Diamagnetism and the Landau bound combined

(a) A particle in the plane has H = Π² + V, where Π = p − A and ħ = 2m = 1. The field curl A is B = 9r/2 + 6, and V = r⁴/2 + 3r². Enclose its lowest energy E₀ over all angular momenta.
(b) As in (a), with V = 3r⁴ + 3r².
(c) As in (a), with V = 4r⁴ + 3r².

Bounds are rounded outwards (lower ones down, upper ones up). Gaps and percentages come from the rounded numbers as printed.

(a) As [Π₁, Π₂] = iB, Π² − B is a square. By the diamagnetic inequality also Π² ≥ div W − W² for any radial field W, with div W = W′ + W/r. Mixing them in shares θ and 1 − θ gives H ≥ U = V + θB + (1 − θ)(div W − W²).

θ = 1 has U = r⁴/2 + 3r² + 9r/2 + 6, and so E₀ ≥ 6.

θ = 0 with W = 2r has
  U = r⁴/2 + 3r² + (4 − 4r²) = r⁴/2 − r² + 4
  U − 7/2 = r⁴/2 − r² + 1/2 = (1/2)(r² − 1)² ≥ 0
so E₀ ≥ 7/2 = 3.5.

θ = 9/10 with W = 7r + 1 has
  U = r⁴/2 + 3r² + (9/10)(9r/2 + 6) + (1/10)(−49r² − 14r + 13 + 1/r) = r⁴/2 − 19r²/10 + 53r/20 + 67/10 + 1/(10r)
  r(U − 61/8) = r⁵/2 − 19r³/10 + 53r²/20 − 37r/40 + 1/10 = (r − 1/4)²[(r − 1)²(r/2 + 5/4) + 7/20] + 31r³/160 + 11r²/320 ≥ 0
so E₀ ≥ 61/8 > 7.62.

Upper bound. Take A azimuthal, of size 3r²/2 + 3r. Radial states see the potential 11r⁴/4 + 9r³ + 12r². The state ψ = e^(−a²r²/2) has ⟨rⁿ⁺²⟩/⟨rⁿ⟩ = (n + 2)/(2a²) and ⟨r⟩ = √π/(2a), and kinetic energy a². So ⟨H⟩ = a² + 11/(2a⁴) + 27√π/(4a³) + 12/a², which has a minimum near a = 2.18, and a = 9/4 gives E₀ ≤ 81/16 + 1408/6561 + 16√π/27 + 64/27 < 8.70.

So 7.62 ≤ E₀ ≤ 8.70, a gap of 14% of ⟨Π²⟩ (7.99). Numerically (uncertified) E₀ ≈ 8.665. On the same scale the lower bounds 6.00, 3.50 and 7.62 miss it by 33%, 65% and 13%, and the upper by 0.44%.

(b) θ = 1 has U = 3r⁴ + 3r² + 9r/2 + 6, and so E₀ ≥ 6.

θ = 0 with W = 5r/2 has
  U = 3r⁴ + 3r² + (5 − 25r²/4) = 3r⁴ − 13r²/4 + 5
  U − 4 = 3r⁴ − 13r²/4 + 1 = 3(r² − 13/24)² + 23/192 ≥ 0
so E₀ ≥ 4.

θ = 3/4 with W = 16r/3 + 1/6 has
  U = 3r⁴ + 3r² + (3/4)(9r/2 + 6) + (1/4)(−256r²/9 − 16r/9 + 383/36 + 1/(6r)) = 3r⁴ − 37r²/9 + 211r/72 + 1031/144 + 1/(24r)
  r(U − 31/4) = 3r⁵ − 37r³/9 + 211r²/72 − 85r/144 + 1/24 = (r − 1/6)²[3r(r − 1/2)² + 4(r − 83/144)² + 887/5184] + 25r²/216 + 11r/648 ≥ 0
so E₀ ≥ 31/4 = 7.75.

Upper bound. Take A azimuthal, of size 3r²/2 + 3r. Radial states see the potential 21r⁴/4 + 9r³ + 12r². The state ψ = e^(−a²r²/2) has ⟨rⁿ⁺²⟩/⟨rⁿ⟩ = (n + 2)/(2a²) and ⟨r⟩ = √π/(2a), and kinetic energy a². So ⟨H⟩ = a² + 21/(2a⁴) + 27√π/(4a³) + 12/a², which has a minimum near a = 2.22, and a = 9/4 gives E₀ ≤ 81/16 + 896/2187 + 16√π/27 + 64/27 < 8.893.

So 7.750 ≤ E₀ ≤ 8.893, a gap of 14% of ⟨Π²⟩ (8.02). Numerically (uncertified) E₀ ≈ 8.8733. On the same scale the lower bounds 6.000, 4.000 and 7.750 miss it by 36%, 61% and 14%, and the upper by 0.25%.

(c) θ = 1 has U = 4r⁴ + 3r² + 9r/2 + 6, and so E₀ ≥ 6.

θ = 0 with W = r²/2 + 5r/2 has
  U = 4r⁴ + 3r² + (−r⁴/4 − 5r³/2 − 25r²/4 + 3r/2 + 5) = 15r⁴/4 − 5r³/2 − 13r²/4 + 3r/2 + 5
  U − 21/5 = 15r⁴/4 − 5r³/2 − 13r²/4 + 3r/2 + 4/5 = r(r − 5/6)²(15r/4 + 15/4) + (19/48)(r − 53/38)² + 547/18240 ≥ 0
so E₀ ≥ 21/5 = 4.2.

θ = 3/4 with W = 21r/4 + 1/4 has
  U = 4r⁴ + 3r² + (3/4)(9r/2 + 6) + (1/4)(−441r²/16 − 21r/8 + 167/16 + 1/(4r)) = 4r⁴ − 249r²/64 + 87r/32 + 455/64 + 1/(16r)
  r(U − 31/4) = 4r⁵ − 249r³/64 + 87r²/32 − 41r/64 + 1/16 = (r − 1/3)²[(r − 1/3)²(4r + 81/16) + 13r²/48 + 215r/576] + 67r²/432 + r/54 ≥ 0
so E₀ ≥ 31/4 = 7.75.

Upper bound. Take A azimuthal, of size 3r²/2 + 3r. Radial states see the potential 25r⁴/4 + 9r³ + 12r². The state ψ = e^(−a²r²/2) has ⟨rⁿ⁺²⟩/⟨rⁿ⟩ = (n + 2)/(2a²) and ⟨r⟩ = √π/(2a), and kinetic energy a². So ⟨H⟩ = a² + 25/(2a⁴) + 27√π/(4a³) + 12/a², which has a minimum near a = 2.24, and a = 9/4 gives E₀ ≤ 81/16 + 3200/6561 + 16√π/27 + 64/27 < 8.971.

So 7.750 ≤ E₀ ≤ 8.971, a gap of 15% of ⟨Π²⟩ (8.04). Numerically (uncertified) E₀ ≈ 8.9524. On the same scale the lower bounds 6.000, 4.200 and 7.750 miss it by 37%, 59% and 15%, and the upper by 0.23%.